Lower bounds from smaller clusters, for d d π⁻ μ⁻

Four point charges move in continuous three-dimensional space, with H = Σ pᵢ²/2mᵢ + Σᵢ<ⱼ qᵢqⱼ/rᵢⱼ and ħ = 1. Particles 1 to 4 are d, d, π⁻, μ⁻, with charges +1, +1, −1, −1 and masses 17.75, 17.75, 1.321, 1 in muon masses, so that energies are in muonic hartree. Only Coulomb forces act, and nothing decays. E is the bottom of the spectrum, at zero total momentum, with identical particles symmetric in space. Labels such as 13 name groups of particles. Bound E by splitting H.

Bounds are rounded outwards (lower ones down, upper ones up), with the hydrogen molecules' inverse masses rounded down. Gaps, and percentages of them, come from the printed numbers.

If H is split into pieces, E is at least the sum of their ground energies. An attraction −g/r with kinetic energy νk²/2, where the momentum k is conjugate to the separation, has the ground energy −g²/(2ν). An isolated pair has ν = 1/mᵢ + 1/mⱼ:
attracting pairs | g | ν | energy alone
13, 23 | 1 | 1/17.75 + 1/1.321 | −0.6147
14, 24 | 1 | 1/17.75 + 1 | −0.4733

Drop the repulsions (12, 34) and divide each particle's kinetic energy equally among its attractions. Rounded down, the pairs get ν₁₃ = ν₂₃ = 0.4066; ν₁₄ = ν₂₄ = 0.5281, so E ≥ −½[2 × 1/0.4066 + 2 × 1/0.5281] ≥ −4.3531. Better, particle 1 gives all to 13; 2 gives all to 23; 3 gives 0.5 to 13 and 0.5 to 23; 4 gives 0.5 to 14 and 0.5 to 24. Then ν₁₃ = ν₂₃ = 0.4348; ν₁₄ = ν₂₄ = 0.5, and E ≥ −½[2 × 1/0.4348 + 2 × 1/0.5] ≥ −4.3000.

At zero total momentum p₁ can be eliminated, and any combination Σcₙpₙ with cⱼ − cᵢ = 1 (and c₁ = 0) is conjugate to the separation of i and j. A semidefinite program picks
k₁₃ = 0.26p₂ + p₃ + 0.15p₄, ν₁₃ = 0.517
k₁₄ = 0.18p₂ + 0.1p₃ + p₄, ν₁₄ = 0.62
k₂₃ = −0.26p₂ + 0.74p₃ − 0.11p₄, ν₂₃ = 0.517
k₂₄ = −0.18p₂ − 0.08p₃ + 0.82p₄, ν₂₄ = 0.62
To three decimals, Σνk² is 0.11p₂² + 0.81p₃² + 1.055p₄² + 0.11p₂·p₃ + 0.11p₂·p₄ + 0.114p₃·p₄, and twice the kinetic energy is 0.113p₂² + 0.813p₃² + 1.056p₄² + 0.113p₂·p₃ + 0.113p₂·p₄ + 0.113p₃·p₄. Unrounded, the latter minus the former is positive semidefinite. So E ≥ −½[2 × 1/0.517 + 2 × 1/0.62] ≥ −3.5472.

A triple can also keep part of a repulsion. Each takes a positive part of the kinetic form, which fixes its three ν (rounded here, with their shares of the isolated values; the rest of each is spent in triples that lack that pair). Its energy is at least inf (hφ)/φ for its Hamiltonian h and any φ > 0 (Barta). Here log φ is a polynomial of 255 terms in compactified distances, and Bernstein expansions verify the infimum. With optimized shares:
134 (and likewise 234): potential −0.43/r₁₃ − 0.48/r₁₄ + 0.5/r₃₄, with ν₁₃ = 0.2575 (32%), ν₁₄ = 0.3208 (30%), ν₃₄ = 0.2142 (12%). Its pair 14 alone would have −0.3591, and the triple is above −0.36368.
123: potential −0.57/r₁₃ − 0.57/r₂₃ + 0.59/r₁₂, with ν₁₃ = 0.4574 (56%), ν₂₃ = 0.4574 (56%), ν₁₂ = 0.0034 (3.0%). Its pair 13 alone would have −0.3552, and the triple is above −0.40862.
124: potential −0.52/r₁₄ − 0.52/r₂₄ + 0.41/r₁₂, with ν₁₄ = 0.5785 (55%), ν₂₄ = 0.5785 (55%), ν₁₂ < 0.0001. Its pair 14 alone would have −0.2337, and the triple is above −0.33880.
So E ≥ −2 × 0.36368 − 0.40862 − 0.33880 ≥ −1.4748.

Alternatively, keep all six forces. At each distance R of its nuclei, a hydrogen molecule's electrons lie above the clamped curve W(R), which includes 1/R and is bounded below separately. Let −ε(s) be the resulting lower bound on the nuclear motion sk²/2 + W, so that ε(0) = 1.1746. Let 3 and 4 play the molecule's electrons, with an inverse mass of at least a = 0.757, and keep only the relative motion of 1 and 2, whose inverse masses, rounded down, add up to ν = 0.11266. Scaling gives s = ν/a ≥ 0.14, and E ≥ −ε/a = −1.0762/0.757 ≥ −1.4217. Better, give a share θ of the whole potential to this molecule, with a = 0.757, and the rest to a second, of opposite charges, in which 1 and 2 play the electrons, with inverse mass b = 0.04119. What is left lets the nuclei vibrate with s = (0.11266 − 2b)/a ≥ 0.04 and (1.757 − 2a)/b ≥ 5.8. So E ≥ −1.1181θ²/a − 1.0118(1 − θ)²/b, whose maximum, near θ = 0.943, is at least −1.3933. The value ε = 1.0118 isn't set by the well, but is all that is proved about W beyond R = 170.

From above, 200 correlated Gaussians give E ≤ −1.1863, in ball arithmetic. Relative to that energy:
pieces | E ≥ | gap | seconds
pairs, equal shares | −4.3531 | 267% | –
pairs, tuned shares | −4.3000 | 262% | –
pairs, mixed momenta | −3.5472 | 199% | 0.03
triples | −1.4748 | 24% | 98
one hydrogen molecule | −1.4217 | 20% | –
two hydrogen molecules | −1.3933 | 17% | –
Thus −1.3933 ≤ E ≤ −1.1863, from the row for two hydrogen molecules. Triples close 88% of the gap that pairs leave.

The rest is uncertified. The triples' own trial energies add up to −1.4566, so up to about 6.3% of their gap comes from bounding them, and the rest from the splitting. With the repulsions dropped, the best triples would give about −3.38. In the Gaussian state the repulsion is 0.641 (12) and 0.554 (34), or 51% of the pairs' gap of 2.3609. Each triple's mean in that state exceeds its bound. The last column is the loss, relative to |E|, of the best splitting without that triple and its copies.
triple | mean | excess, over all copies | loss without it
134 (×2) | −0.25735 | 0.21266 | 39%
123 | −0.37576 | 0.03286 | 47%
124 | −0.29592 | 0.04288 | 28%

The relaxations' optimal ⟨1/r⟩, beside the Gaussian state's:
pairs | coupling | pairs' optimum | triples' optimum | Gaussians
12 | +1 | dropped | 0.57 | 0.641
13, 23 | −1 | 1.93 | 1.0 | 0.982
14, 24 | −1 | 1.61 | 0.87 | 0.802
34 | +1 | dropped | 0.27 | 0.554